A waveguide of width 4 with one bulge

x | 0 | 3 | 5 | 8 | 9 | 11 | 17
ceiling | 4 | 3 | 4 | 8 | 6 | 6 | 2
floor | 0 | −1 | −1 | 0 | −2 | −2 | −2

Two hard walls run straight between these heights, and level beyond them. Bound the eigenvalues λₙ of −∇² below the continuum.

Bounds are rounded outwards (lower ones down, upper ones up), and all levels with the potential V are rounded down. Gaps and percentages come from the printed numbers, and those over 300% keep two significant digits.

The continuum's edge is π²/16 = 0.6168503. A cross-section of width w costs at least V = π²/w², so the lowest level of −f″ + Vf is a lower bound. Trial states f(x) times the local transverse ground state instead see W = V + (π²(a² + ab + b²)/3 + (a − b)²/4)/w², where a and b are the floor's and ceiling's slopes. So every level of −f″ + Wf is an upper bound (Born–Huang).

x | w | a, b | Ww²
0 to 3 | 4 | −1/3, −1/3 | 10π²/9 = 10.97
3 to 5 | 4 to 5 | 0, 1/2 | 13π²/12 + 1/16 = 10.75
5 to 8 | 5 to 8 | 1/3, 4/3 | 16π²/9 + 1/4 = 17.80
8 to 9 | 8 | −2, −2 | 5π² = 49.35
9 to 11 | 8 | 0, 0 | π² = 9.870
11 to 17 | 8 to 4 | 0, −2/3 | 31π²/27 + 1/9 = 11.44

At the energy edge − κ², the solution that decays on the left starts with f′/f = κ. By Sturm, a level lies lower exactly if f has a node or ends with f′/f < −κ. In unit steps, integrate with each step's least V at κ = 0.63, and with its largest W at κ = 0.52. The integration carries unrounded values.

to x | w there | least V | f′/f | largest W | f′/f
1 | 4 | 0.617 | 0.630 | 0.685 | 0.562
2 | 4 | 0.617 | 0.630 | 0.685 | 0.576
3 | 4 | 0.617 | 0.630 | 0.685 | 0.580
4 | 9/2 | 0.487 | 0.555 | 0.672 | 0.574
5 | 5 | 0.395 | 0.472 | 0.531 | 0.485
6 | 6 | 0.274 | 0.359 | 0.712 | 0.566
7 | 7 | 0.201 | 0.250 | 0.494 | 0.459
8 | 8 | 0.154 | 0.146 | 0.363 | 0.327
9 | 8 | 0.154 | 0.068 | 0.771 | 0.544
10 | 8 | 0.154 | 0.001 | 0.154 | 0.214
11 | 8 | 0.154 | −0.066 | 0.154 | 0.007
12 | 22/3 | 0.154 | −0.143 | 0.213 | −0.132
13 | 20/3 | 0.184 | −0.211 | 0.257 | −0.259
14 | 6 | 0.222 | −0.264 | 0.318 | −0.391
15 | 16/3 | 0.274 | −0.284 | 0.402 | −0.545
16 | 14/3 | 0.347 | −0.223 | 0.525 | −0.773
17 | 4 | 0.453 | −0.009 | 0.715 | −1.434

The first ends above −0.63 with no node, so no level is below 0.2199. The second ends below −0.52, so λ₁ ≤ 0.3465. These and finer steps give these levels, where with V only the first is a bound:

step | levels with V | with W
1 | 0.2235, 0.3891, 0.5635 | 0.3447, 0.5988
1/4 | 0.2324, 0.4102, 0.5837 | 0.3292, 0.5663
1/32 | 0.2353, 0.4169, 0.5897 | 0.3252, 0.5570

Cutting off a lead 1.5 widths down with a Robin wall of coefficient κ leaves a tail that costs at least its threshold minus κ². So λₙ is at least the smaller of that and the cut region's n-th level, which finite elements bound by Lehmann–Goerisch. The same functions, with tails that decay at the rate κ, give upper bounds. Binding is the edge minus the upper bound.

n | κ | lower | upper | binding/edge | gap/binding
1 | 0.5812 | 0.278935 | 0.278938 | 54.8% | 0.00089%
2 | 0.3895 | 0.465054 | 0.465057 | 24.6% | 0.0020%
3 | 0.05204 | 0.6141360 | 0.6141394 | 0.44% | 0.13%

Neumann cuts at x = 0 and 17 leave level 4 at or above 0.7201, so exactly three levels lie below the edge. Of the binding energies of the first three, in steps of 1/32, V gives 113%, 132% and 1000%, and W gives 86%, 39% and nothing.